Two spinless fermions in a quartic double well, in one dimension

Two spinless fermions (ħ = m = 1) move in the continuum on the whole line, in the potential v(x) = 0.25x⁴ − x². They have the softened dipolar repulsion w(r) = 2/(r² + 1)^(3/2). E is the lowest level, and E′ the second level.

Bounds, including those on orbital energies and Onsager's cost, are rounded outwards (lower ones down, upper ones up). Gaps come from the printed numbers.

Cutting the line at ±4 with Neumann conditions can only lower E, and v ≥ 48.000 outside. With one or two particles out there, their repulsion dropped and the rest bounded as below, the energy is at least −0.300 + 48.000 = 47.700 or 2 × 48.000 = 96.000. So a lower bound for |x| < 4 holds on the whole line, up to 47.700.

Inside the cuts, orbitals 1 to 4 have energies of at least −0.300, 0.046, 1.227, 2.459. Dropping w gives E ≥ −0.300 + 0.046 = −0.254.

Onsager: w is positive definite, so the two particles with countercharges 0.8 and 0.8 at −1.25 and 1.25 have energy ≥ 0, self-terms included. In place of their repulsion, v gains 0.8w(|x + 1.25|) + 0.8w(|x − 1.25|), at a cost of ½(2 + 0.8² + 0.8²)w(0) + 0.64w(2.5) ≤ 3.346. The new levels inside the cuts give E ≥ 0.927 + 1.402 − 3.346 = −1.017, worse than dropping w.

A preliminary trial state gives E ≤ −0.04. Bazley's inequality w ≥ P[P(w + c)⁻¹P]⁻¹P − c holds for any projection P and shift c > 0. If P keeps the orbital products with energy under the cutoff −0.04 + c, all others stay at or above −0.04, and a finite matrix gives the bound. For the orbitals (1,2) alone, ⟨w⟩ ≈ 0.731 − 0.501 ≈ 0.230 would become 1/0.8374 − 1 ≈ 0.194 at c = 1. The cutoff 0.96 keeps (1,2) and (1,3), where 1/(w + 1) ≈ [[0.837, 0], [0, 0.729]]. From unrounded entries and orbital energies, H becomes [[−0.059, 0], [0, 1.300]], which gives −0.059. The final trial state's main configurations in the first eight orbitals have these uncertified weights.
orbitals | energy | in that matrix's lowest state | in the final trial state
(1,2) | −0.300 + 0.046 = −0.254 | 1.0000 | 0.9874
(2,3) | 0.046 + 1.227 = 1.273 | left out | 0.0114
(1,4) | −0.300 + 2.459 = 2.159 | left out | 0.0006
(3,4) | 1.227 + 2.459 = 3.686 | left out | 0.0005
all others | – | under 0.0005 | 0.0001

Rayleigh–Ritz with walls at ±4 gives upper bounds, and gaps are relative to w's effect, 0.206.
c | cutoff | Neumann states | lower | upper | gap | time
1 | 0.96 | 2 | −0.059 | −0.022 | 18% | 20 ms
3 | 2.96 | 5 | −0.0495 | −0.0458 | 1.8% | 20 ms
7 | 6.96 | 13 | −0.04852 | −0.04836 | 0.078% | 20 ms
15 | 14.96 | 34 | −0.048465 | −0.048452 | 0.0063% | 30 ms
At the fixed cutoff 6.96, c = 0.35 gives −0.049546, c = 3.5 gives −0.048638, c = 7 gives −0.048515 and c = 7.7 gives only the omitted states' 6.96 − 7.7 = −0.74. Altogether −0.048465 ≤ E ≤ −0.048452.

The same method encloses the other states.
state | bound without w (inside the cuts) | main orbitals and weight | lower | upper | minus E
second level | 0.927 | (1,3), 97% | 1.3253686 | 1.3253727 | [1.3738206, 1.3738377]
third level | 1.273 | (2,3), 96% | 1.6750383 | 1.6750429 | [1.7234903, 1.7235079]

Other repulsions give:
w | E | E′ − E
0.2/(r² + 1)^(3/2) | [−0.23042, −0.23041] | [1.20316, 1.20319]
0.5/(r² + 1)^(3/2) | [−0.19740, −0.19739] | [1.23455, 1.23457]
1/(r² + 1)^(3/2) | [−0.14498, −0.14497] | [1.28422, 1.28424]
3/(r² + 1)^(3/2) | [0.03917, 0.03919] | [1.45132, 1.45135]